Freezing one spin at a time: a lower bound for a C₁₂H₁₂ dianion with one hexagon in the Hubbard model

The neutral parent is C₁₂H₁₂, with the SMILES [CH2]C(=C)C1=CC=C([CH2])C(=C)C1=C. Its 12 carbons, numbered in that order, have one π orbital each, and the 12 bonds are 1–2–3, 4–5–6–7–8, 9–10, 11–12, 2–4, 4–11, 7–9 and 9–11. The Hamiltonian is H = −t Σ hᵢⱼ + U Σ nᵢ↑nᵢ↓, where hᵢⱼ = Σσ (c†ᵢσ cⱼσ + h.c.) hops along a bond. Here t = 1 and U = 4, so energies are in units of t.

We bound E₀, the lowest energy of this finite lattice model with 14 π electrons, from below using only 12×12 matrices.

Bounds are rounded outwards (lower ones down, upper ones up), unless marked “about”. Gaps and percentages come from the printed numbers.

The Hückel levels are ±2.359, ±1.788, ±1.358, ±1.075, ±0.487 and 0 (twice), so 14 free electrons close a shell below a gap of 0.487. Minimizing the one-body part and the interaction separately gives about −6.13. From above, the best determinant found, which breaks spin symmetry with |n↑ − n↓| up to 0.86, gives 0.841 and a Lanczos vector of spin 0 over 627,264 determinants gives E₀ ≤ −0.602, a correlation energy of 1.443.

Every multiplet has a state with seven electrons of each spin. Write H = H↑ + H↓, where H↑ has the up spins' one-body terms and half of the interaction. The down electrons don't move in H↑ (a Falicov–Kimball model), so its minimum is found by freezing them on seven atoms, raising those by 2, and filling the lowest seven levels. H↓ has the same minimum. There are 792 patterns, in 582 symmetry classes, and all were bounded in interval arithmetic in 0.05 s. These are the lowest eight and the highest two. A bond is cut if just one of its ends holds a frozen electron.

frozen on | equivalent patterns | bonds cut | moving electrons there | energy ≥
{2, 4, 5, 7, 9, 10, 11} | 1 | 6 | 2.52 | −1.1662
{2, 5, 6, 7, 9, 10, 11} | 1 | 7 | 2.55 | −1.1342
{2, 4, 5, 6, 7, 10, 11} | 1 | 7 | 2.55 | −1.0687
{2, 4, 5, 7, 8, 9, 11} | 1 | 6 | 2.53 | −1.0339
{2, 5, 6, 7, 9, 11, 12} | 1 | 7 | 2.55 | −1.0253
{2, 4, 5, 7, 9, 11, 12} | 1 | 6 | 2.55 | −1.0218
{2, 4, 6, 7, 8, 9, 11} | 1 | 6 | 2.52 | −1.0147
{2, 5, 7, 9, 10, 11, 12} | 1 | 8 | 2.63 | −0.9948
{1, 3, 5, 6, 8, 10, 12} | 1 | 7 | 3.02 | 0.3035
{1, 3, 4, 6, 8, 10, 12} | 1 | 10 | 3.06 | 0.3732

With {2, 4, 5, 7, 9, 10, 11} frozen, the filled levels are −1.069, −0.825, −0.533, −0.217, 0, 0.609 and 0.869, and the next is 2.130. Before rounding, the filled levels add up to the table's first energy, so E₀ ≥ 2×(−1.1662) = −2.3324. That closes 69% of the distance from −6.13 to the upper bound and leaves 120% of the correlation energy.

Nothing yet makes the frozen and the moving electrons share one density, as the two spins do at Sᶻ = 0 in any multiplet. Adding Σ wᵢ(nᵢ↑ − nᵢ↓) to H↑ and subtracting it from H↓ leaves H unchanged, and keeps the halves mirror images. A moving electron now pays wᵢ and a frozen one −wᵢ. The table gives mean densities per spin and atom for the pattern above, each rounded on its own, and tuned values of w, with w₁ = 0.

equivalent atoms | frozen | moving | trial state | w
1, 3 | 0 | 0.91 | 0.53 | 0
2 | 1 | 0.28 | 0.55 | −0.23
4 | 1 | 0.55 | 0.62 | −0.17
5 | 1 | 0.30 | 0.58 | −0.16
6 | 0 | 0.84 | 0.59 | −0.13
7 | 1 | 0.28 | 0.60 | −0.22
8 | 0 | 0.91 | 0.59 | −0.03
9 | 1 | 0.52 | 0.60 | −0.2
10 | 1 | 0.26 | 0.60 | 0
11 | 1 | 0.32 | 0.59 | −0.22
12 | 0 | 0.91 | 0.60 | −0.04

lowest patterns now | bonds cut | filled levels' sum ≥ | Σw over the pattern | energy ≥
{1, 4, 5, 6, 7, 10, 11} | 7 | −1.5225 | −0.9 | −0.6225
{1, 2, 3, 4, 5, 6, 9} | 5 | −1.5083 | −0.89 | −0.6183
{1, 4, 6, 7, 8, 9, 10} | 6 | −1.3682 | −0.75 | −0.6182
{1, 3, 4, 5, 6, 7, 9} | 7 | −1.4982 | −0.88 | −0.6182
{1, 4, 5, 7, 9, 10, 11} | 6 | −1.5879 | −0.97 | −0.6179
{1, 4, 7, 9, 10, 11, 12} | 5 | −1.4672 | −0.85 | −0.6172

So E₀ ≥ 2×(−0.6225) = −1.2450, and the gap shrinks by 63%, to 45% of the correlation energy. For other U and electron numbers N the same steps give:

U | N | a lowest pattern at w = 0 | bonds cut | E₀ ≥ | with tuned w | E₀ ≤ (determinant)
−4 | 14 | {1, 3, 4, 6, 8, 9, 12} | 12 | −35.756 | −35.280 | −33.505
0.5 | 14 | {2, 4, 5, 7, 9, 10, 11} | 6 | −12.384 | −12.124 | −12.037
2 | 14 | {2, 4, 5, 7, 9, 10, 11} | 6 | −7.700 | −6.905 | −5.914
8 | 14 | {2, 4, 5, 7, 9, 10, 11} | 6 | 7.024 | 8.231 | 10.995
16 | 14 | {2, 4, 5, 7, 9, 10, 11} | 6 | 24.001 | 24.951 | 27.734
4 | 12 | {1, 3, 5, 7, 10, 11} | 11 | −7.536 | −7.536 | −5.505
4 | 16 | {1, 2, 4, 5, 6, 7, 9, 11} | 4 | 4.360 | 5.968 | 7.908